A donor in a parabolic dot and a magnetic field

The confinement has ω_x = 4, ω_y = 4 and ω_z = 4, and B = 0.25 lies along z. In effective atomic units and without spin, H = ½(p + A)² + 8x² + 8y² + 8z² − 1/r, with A = (−0.125y, 0.125x, 0). Enclose E, the lowest level with L_z = m = −2 and odd parity under z → −z, in the 3D continuum.

Bounds, including intermediate ones, are rounded outwards (lower ones down, upper ones up). Gaps and percentages come from the printed numbers.

In this sector H = H₀ − 1/r with H₀ = ½p² + 8.0078125ρ² + 8z² − 0.25, where ρ² = x² + y². Its transverse frequency is 4.002. Its spectrum in the sector starts at E₀ = 3·4.002 + 1.5·4 − 0.25 ≈ 17.76.

Dropping the harmonic terms leaves the Coulomb level n = 4, so E ≥ −1/32 − 0.25. By the diamagnetic inequality in the half-space z > 0, 0.055(p + A)² − 1/r ≥ −0.125/0.11. The rest of H is at least 16.763, so E ≥ 15.626. The tangent 8.0078125ρ² ≥ 8.001 − 1.99875/ρ² turns |m| = 2 into 0.05 and n into 2.05, so dropping the well in z, E ≥ 7.632. Giving 0.029p² to the attraction puts its level n = 4 at −0.03125/0.058. Then H₀ − 0.029p² starts at 18.0059·√0.942 − 0.25 ≥ 17.225. Together, E ≥ 16.686. From above, the trial function r³ e^(−λr) with nℓ = 4f has ⟨H⟩ = 0.5λ² − 0.25λ − 0.25 + (23055/128)/λ², and λ = 4.4 gives E ≤ 17.634.

To prove E ≥ ε, show that H − ε has no negative eigenvalue. For a share t of the kinetic energy, write H − ε = [t(p² + λ²)/2 − 1/r] + W. The bracket is diagonal in the Sturmians, which are Coulomb functions with the common exponent λ and ⟨1/r⟩ = 1. Its entries are tλn − 1, with n = radial nodes + ℓ + 1, so only the first few are negative. If W ≥ 0, then W ≥ WP(PWP)⁻¹PW for any projector P (Aronszajn), and with P on a few Sturmians that leaves a finite matrix. For one function φ, with w = ⟨s, Wφ⟩ on each Sturmian s, the determinant changes sign, so that one negative eigenvalue is lifted, if ⟨φ, Wφ⟩ + Σw²/(tλn − 1) < 0. Sturmians left out of a table have w = 0.

Take t = 0.0483, λ = 5 and ε = 16.711. Then H₀ − 0.02415p² starts at 18.006·√0.9517 − 0.25 ≥ 17.315. That is at least ε + tλ²/2 = 17.31475, so W ≥ 0. For the single Sturmian φ with nℓ = 4f,
  Wφ = [19.034/r − 29.461 + 8.0078125ρ² + 8z²]φ.
The table has each operator's element between s and φ at λ = 1. By scaling, w is their sum with the weights −29.461/5 = −5.8922, 8.0078125/5³ = 0.0640625 and 8/5³ = 0.064, plus 19.034 for s = φ.
s (nℓ) | overlap | ρ² | z² | w | tλn − 1 | w²/(tλn − 1)
4f | 4 | 60 | 30 | 1.229 | −0.034 | −44.42
5f | −√2 | −45√2 | −45√2/2 | 2.219 | 0.2075 | 23.73
6f | 0 | 30 | 15 | 2.882 | 0.449 | 18.50
6h | 0 | −12√5 | 12√5 | −0.001677 | 0.449 | 6.3e-6
7f | 0 | −√30 | −√30/2 | −0.5262 | 0.6905 | 0.4010
7h | 0 | 2√15 | −2√15 | 4.841e-4 | 0.6905 | 3.4e-7
The last column and ⟨φ, Wφ⟩ = 1.229 add up to −0.56 < 0. That lifts the bracket's only negative entry, so E ≥ 16.711.

Now P takes all Sturmians with n ≤ N. The upper bound is Rayleigh–Ritz's in the same shells, with its own λ, and both are checked in interval arithmetic.
N | functions | λ | t | lower | upper | gap/binding | seconds, given λ
4 | 1 | 5 | 0.0483 | 16.711 | 17.65 | 0.90 | 0.01
5 | 2 | 6.5 | 0.03453 | 16.712 | 16.99 | 0.27 | 0.02
6 | 4 | 5.5 | 0.04296 | 16.7150 | 16.792 | 0.074 | 0.03
8 | 9 | 5.5 | 0.04295 | 16.7153 | 16.732 | 0.016 | 0.02
10 | 16 | 8 | 0.02534 | 16.71537 | 16.71641 | 0.0010 | 0.03
13 | 30 | 8 | 0.02534 | 16.71537 | 16.715512 | 1.4e-4 | 0.04
17 | 56 | 8 | 0.02533 | 16.7155033 | 16.71550570 | 2.3e-6 | 0.06
23 | 110 | 12 | 0.012 | 16.71550567069 | 16.71550567096 | 2.6e-10 | 0.04
With E₀ ≈ 17.755857945187, the binding energy obeys 1.04035227422 ≤ E₀ − E ≤ 1.04035227450, and relative gaps use its lower end. The earlier lower bounds fall short of the best upper one by 1630% (free atom), 105% (diamagnetic inequality), 873% (tangent), 2.8% (shared kinetic energy) and 0.43% (one-function projection).

Keeping only the lowest angular momenta, at N = 13 and the same λ, with t searched afresh:
max ℓ | its weight in ψ at N = 23 (uncertified) | lower | upper
3 | 0.999999946 | 16.71537 | 16.715513
5 | 5.4e-8 | 16.71537 | 16.715512
7 | <1e-12 | 16.71537 | 16.715512
9 | <1e-12 | 16.71537 | 16.715512

The best Ritz function's moments (uncertified), with the first trial's in brackets, are ⟨1/r⟩ ≈ 1.05 (1.10), ⟨ρ²⟩ ≈ 0.728 (0.775) and ⟨z²⟩ ≈ 0.364 (0.387).

Varying a factor on the confining frequencies:
factor | E₀ | binding at least | at most
0.3 | 5.169 | 0.5747 | 0.5748
0.7 | 12.36 | 0.8719 | 0.8721
1 | 17.76 | 1.0403 | 1.0404
1.4 | 24.95 | 1.2292 | 1.2293

The sector's lowest level of H + gρ² is concave in g, and its slope is the mean ⟨ρ²⟩. So the chords between lower bounds at ±g and E ≤ 16.71550567096 enclose that mean.
g | lower at g | lower at −g | mean ≥ | ≤
2 | 18.09273297410 | 15.15769244009 | 0.688 | 0.779
0.2 | 16.86026356360 | 16.56897633382 | 0.7237 | 0.7327
0.02 | 16.73006009816 | 16.70093353212 | 0.72772 | 0.72861
The magnetic moment is −dE/dB = 1 − 0.0625⟨ρ²⟩, so it lies between 0.954461 and 0.954518.